Anticommuting sets for eleven Pauli strings on five qubits

Each site has a spin ½ with Pauli matrices X, Y, Z, and a string is a product of these. Enclose the lowest eigenvalue E₀ of
  (a) H = −2Z₁ − 3X₂ − X₁Z₂ + 2X₁X₄ + 2X₁Z₄ + 3Y₂Y₃ − Z₂Z₅ − 3X₁Z₂Z₃ − Z₁Z₂X₄ + 2Y₁X₃Z₅ + Z₂Y₄X₅
  (b) H = 2Z₁ + X₂ + 2X₁Z₂ − 2X₁X₄ + 4X₁Z₄ − Y₂Y₃ + 2Z₂Z₅ − 2X₁Z₂Z₃ − Z₁Z₂X₄ + 2Y₁X₃Z₅ + 3Z₂Y₄X₅

Bounds are rounded outwards (lower ones down, upper ones up). Percentages come from the rounded numbers as printed.

(a) Giving each term its own lowest eigenvalue, E₀ ≥ −21. These terms anticommute:
  Z₁ with X₁Z₂, X₁X₄, X₁Z₄, X₁Z₂Z₃, Y₁X₃Z₅
  X₂ with X₁Z₂, Y₂Y₃, Z₂Z₅, X₁Z₂Z₃, Z₁Z₂X₄, Z₂Y₄X₅
  X₁Z₂ with Y₂Y₃, Z₁Z₂X₄, Y₁X₃Z₅
  X₁X₄ with X₁Z₄, Z₁Z₂X₄, Y₁X₃Z₅, Z₂Y₄X₅
  X₁Z₄ with Y₁X₃Z₅, Z₂Y₄X₅
  Y₂Y₃ with Z₂Z₅, Z₁Z₂X₄, Y₁X₃Z₅, Z₂Y₄X₅
  Z₂Z₅ with Z₂Y₄X₅
  X₁Z₂Z₃ with Z₁Z₂X₄
  Z₁Z₂X₄ with Y₁X₃Z₅, Z₂Y₄X₅
  Y₁X₃Z₅ with Z₂Y₄X₅
A sum Σ aP of mutually anticommuting strings squares to Σ a², so it is at least −√(Σ a²). Splitting the terms into such groups,
  −2Z₁ + 2X₁X₄ + 2X₁Z₄ + 2Y₁X₃Z₅ ≥ −√(4 + 4 + 4 + 4) = −4
  −3X₂ + 3Y₂Y₃ + Z₂Y₄X₅ − Z₂Z₅ ≥ −√(9 + 9 + 1 + 1) = −2√5
  −3X₁Z₂Z₃ − Z₁Z₂X₄ ≥ −√(9 + 1) = −√10
  −X₁Z₂ ≥ −1
and E₀ ≥ −5 − 2√5 − √10 ≥ −12.6345.

Putting a = ⟨P⟩ gives Σ⟨P⟩² ≤ 1 on any such set. These inequalities can be added with weights, even where the sets overlap. The weighted sets
  2 × {X₂, X₁Z₂, Y₂Y₃, Z₁Z₂X₄}
  5 × {X₂, X₁Z₂Z₃, Z₁Z₂X₄}
  4 × {X₂, Y₂Y₃, Z₂Z₅, Z₂Y₄X₅}
  6 × {Z₁, X₁X₄, X₁Z₄, Y₁X₃Z₅}
  1 × {X₁Z₂, Y₂Y₃, Z₁Z₂X₄, Y₁X₃Z₅}
add up to 6⟨Z₁⟩² + 11⟨X₂⟩² + 3⟨X₁Z₂⟩² + 6⟨X₁X₄⟩² + 6⟨X₁Z₄⟩² + 7⟨Y₂Y₃⟩² + 4⟨Z₂Z₅⟩² + 5⟨X₁Z₂Z₃⟩² + 8⟨Z₁Z₂X₄⟩² + 7⟨Y₁X₃Z₅⟩² + 4⟨Z₂Y₄X₅⟩² ≤ 18. By Cauchy–Schwarz, with each squared coupling divided by its coefficient in that sum,
  ⟨H⟩² ≤ 18·(4/6 + 9/11 + 1/3 + 4/6 + 4/6 + 9/7 + 1/4 + 9/5 + 1/8 + 4/7 + 1/4) = 206061/1540,
so E₀ ≥ −11.5675.

For an upper bound, take these blocks side by side (unnormalized, with Z = 1 on ↑):
  2|↑↑↑⟩ − 4|↑↑↓⟩ + 7|↑↓↑⟩ + (−1 + i)|↑↓↓⟩ − |↓↑↑⟩ + 3|↓↑↓⟩ − 6|↓↓↑⟩ + (1 + i)|↓↓↓⟩ on sites 1, 2 and 3, with ⟨X₁⟩ = −16/17, ⟨Z₁⟩ = 23/119, ⟨X₂⟩ = 54/119, ⟨Z₂⟩ = −59/119, ⟨X₁Z₂⟩ = 8/17, ⟨Y₁X₃⟩ = 26/119, ⟨Z₁Z₂⟩ = −3/119, ⟨Y₂Y₃⟩ = −86/119, ⟨X₁Z₂Z₃⟩ = 104/119
  5|↑↓⟩ + 2|↓↓⟩ on sites 4 and 5, with ⟨X₄⟩ = 20/29, ⟨Z₄⟩ = 21/29, ⟨Z₅⟩ = −1, ⟨Y₄X₅⟩ = 0
A term's mean is the product of its parts' means in the blocks. This gives ⟨H⟩ = −2·(23/119) − 3·(54/119) − 8/17 + 2·(−16/17)·(20/29) + 2·(−16/17)·(21/29) + 3·(−86/119) − (−59/119)·(−1) − 3·(104/119) − (−3/119)·(20/29) + 2·(26/119)·(−1) ≤ −10.5850.

Hence −11.5675 ≤ E₀ ≤ −10.5850, a gap of 9.3% of the trial energy's depth below the spectrum's mean (at 0). Numerically (uncertified) E₀ ≈ −10.8356, so the lower bound has 74% of the slack.

(b) Term by term, E₀ ≥ −22. Grouping the terms,
  2Z₁ − 2X₁Z₂Z₃ ≥ −√(4 + 4) = −2√2
  X₂ + 2X₁Z₂ − Y₂Y₃ − Z₁Z₂X₄ ≥ −√(1 + 4 + 1 + 1) = −√7
  −2X₁X₄ + 4X₁Z₄ + 3Z₂Y₄X₅ + 2Y₁X₃Z₅ ≥ −√(4 + 16 + 9 + 4) = −√33
  2Z₂Z₅ ≥ −2
and E₀ ≥ −2 − 2√2 − √7 − √33 ≥ −13.2188.

The weighted sets
  2 × {Z₁, X₁Z₂Z₃}
  2 × {X₂, X₁Z₂Z₃, Z₁Z₂X₄}
  4 × {X₂, Y₂Y₃, Z₂Z₅, Z₂Y₄X₅}
  2 × {Z₁, X₁Z₂, Y₁X₃Z₅}
  3 × {Z₁, X₁X₄, X₁Z₄, Y₁X₃Z₅}
  2 × {X₁Z₂, Y₂Y₃, Z₁Z₂X₄, Y₁X₃Z₅}
  6 × {X₁X₄, X₁Z₄, Y₁X₃Z₅, Z₂Y₄X₅}
add up to 7⟨Z₁⟩² + 6⟨X₂⟩² + 4⟨X₁Z₂⟩² + 9⟨X₁X₄⟩² + 9⟨X₁Z₄⟩² + 6⟨Y₂Y₃⟩² + 4⟨Z₂Z₅⟩² + 4⟨X₁Z₂Z₃⟩² + 4⟨Z₁Z₂X₄⟩² + 13⟨Y₁X₃Z₅⟩² + 10⟨Z₂Y₄X₅⟩² ≤ 21. By Cauchy–Schwarz,
  ⟨H⟩² ≤ 21·(4/7 + 1/6 + 4/4 + 4/9 + 16/9 + 1/6 + 4/4 + 4/4 + 1/4 + 4/13 + 9/10) = 124237/780,
so E₀ ≥ −12.6206.

For an upper bound, start from the uniform mixture with X₁Z₂ = X₁Z₄ = Z₂Z₅ = −1, X₁Z₂Z₃ = 1. With c = cos θ and s = sin θ, U = exp(iθG/2) has U†PU = cP + i·sPG if P anticommutes with G. Apply U in turn for
  G = Y₄Y₅, c₁ = 15/17, s₁ = −8/17
  G = Y₄, c₂ = 15/17, s₂ = 8/17
  G = Y₁Z₂, c₃ = 24/25, s₃ = 7/25
  G = Z₁Z₂X₃Z₅, c₄ = 24/25, s₄ = −7/25
Only products of the fixed strings have nonzero means in the starting state, so ⟨Z₁⟩ = −s₃ = −7/25, ⟨X₂⟩ = ⟨Y₂Y₃⟩ = 0, ⟨X₁Z₂⟩ = −c₃c₄ = −576/625, ⟨X₁X₄⟩ = c₁s₂c₃c₄ = 13824/36125, ⟨X₁Z₄⟩ = −c₁c₂c₃c₄ = −5184/7225, ⟨Z₂Z₅⟩ = −c₁ = −15/17, ⟨X₁Z₂Z₃⟩ = c₃ = 24/25, ⟨Z₁Z₂X₄⟩ = c₁s₂s₃ = 168/1445, ⟨Y₁X₃Z₅⟩ = c₃s₄ = −168/625, ⟨Z₂Y₄X₅⟩ = s₁c₄ = −192/425. This gives ⟨H⟩ = 2·(−7/25) + 2·(−576/625) − 2·(13824/36125) + 4·(−5184/7225) + 2·(−15/17) − 2·(24/25) − 168/1445 + 2·(−168/625) + 3·(−192/425) ≤ −11.7324.

Hence −12.6206 ≤ E₀ ≤ −11.7324, a gap of 7.6% of the trial energy's depth below the spectrum's mean (at 0). Numerically E₀ ≈ −12.0234, so the lower bound has 67% of the slack.